Glauber dynamics of the hard-core gas on the honeycomb lattice

Every site of the honeycomb lattice (each site has 3 neighbours) has a particle (●) or none (○). A configuration's weight has a factor 0 per bond with both ends occupied and 3/2 per particle. At rate 1 each site is redrawn given the rest. Bound the generator's least nonzero decay rate Δ, for all large periodic systems whose sides are multiples of 6 cells.

All bounds and ranges are rounded outwards (lower limits down, upper ones up).

Dobrushin's bound. A one-site difference between two coupled copies heals at rate 1. It spreads to a neighbour no faster than its influence, the total variation by which it changes that neighbour's law. So Δ ≥ 1 − Σ influence. Throughout, outside neighbours are treated as independent, even if shared or adjacent, which only adds cases. A site's law, as one neighbour (the partner) changes, with one row for each value of its odds:
other neighbours | odds ●:○ without the partner | P(●) if the partner is ●, ○ | influence
●● | 0:1 | 0, 0 | 0
○○ | 3:2 | 0, 3/5 | 3/5
Here 1 − (3·3/5) is −4/5, so it fails.

Pairs. Minus the generator is a sum H of projectors hₓ = 1 − (conditional average over site x), which commute unless adjacent, so H² ≥ H + Σ{h,h′} over bonds. Also {h,h′} ≥ −c(h + h′), with c the two sites' maximal correlation given the rest. The largest distinct values:
their odds without each other | joint weights | c²
3:2, 3:2 | [[0,3], [3,2]] | 9²/(3·5·3·5) = 9/25
So the largest c equals the largest influence, and this gains nothing on Dobrushin.

Clusters. A semidefinite program shares the products in H² among the bonds and the connected sets of k sites, so that each set's Σb{h,h′} + Σah is ≥ 0 for every boundary. Then Δ ≥ 1 − Σa, summed over the sets that contain a site.
k | shapes | boundary cases | Δ ≥ (each a constant) | Δ ≥ (each a depends on the neighbours) | unknowns in the latter | seconds
2 | 1 | 2 | fails (≈ −0.80) | fails (≈ −0.80) | 1 | 0.01
3 | 1 | 7 | fails (≈ −0.27) | fails (≈ −0.27) | 5 | 0.02
4 | 2 | 15 | fails (≈ −0.039) | fails (≈ −0.039) | 11 | 0.05
5 | 2 | 33 | fails (≈ −0.019) | fails (≈ −0.019) | 21 | 0.1

Upper bound. Δ ≤ ⟨H²⟩/⟨H⟩ for any test function. Take Σεₓuₓ, with u = 1, 0 on ●, ○ and ε alternating in sign. With dₓ = hₓuₓ, the ratio is 1 + 2Σ_bonds Re(ε*ε′)⟨dd′⟩/Σ_sites |ε|²⟨d²⟩. Each average lies between its extremes over all boundary conditions of a surrounding patch:
patch | ⟨d²⟩ | ⟨dd′⟩ | Δ ≤
6 sites (0.01 s) | 0.035 to 0.219 | 0.0062 to 0.0901 | 0.916
10 sites (0.01 s) | 0.035 to 0.177 | 0.0062 to 0.0783 | 0.895
14 sites (0.03 s) | 0.039 to 0.177 | 0.0062 to 0.0398 | 0.895
20 sites (0.6 s) | 0.071 to 0.177 | 0.0106 to 0.0398 | 0.821
Per cell, the last is 1 + (−6·0.0106)/(2·0.177). So Δ ≤ 0.821, and none of these lower bounds is positive.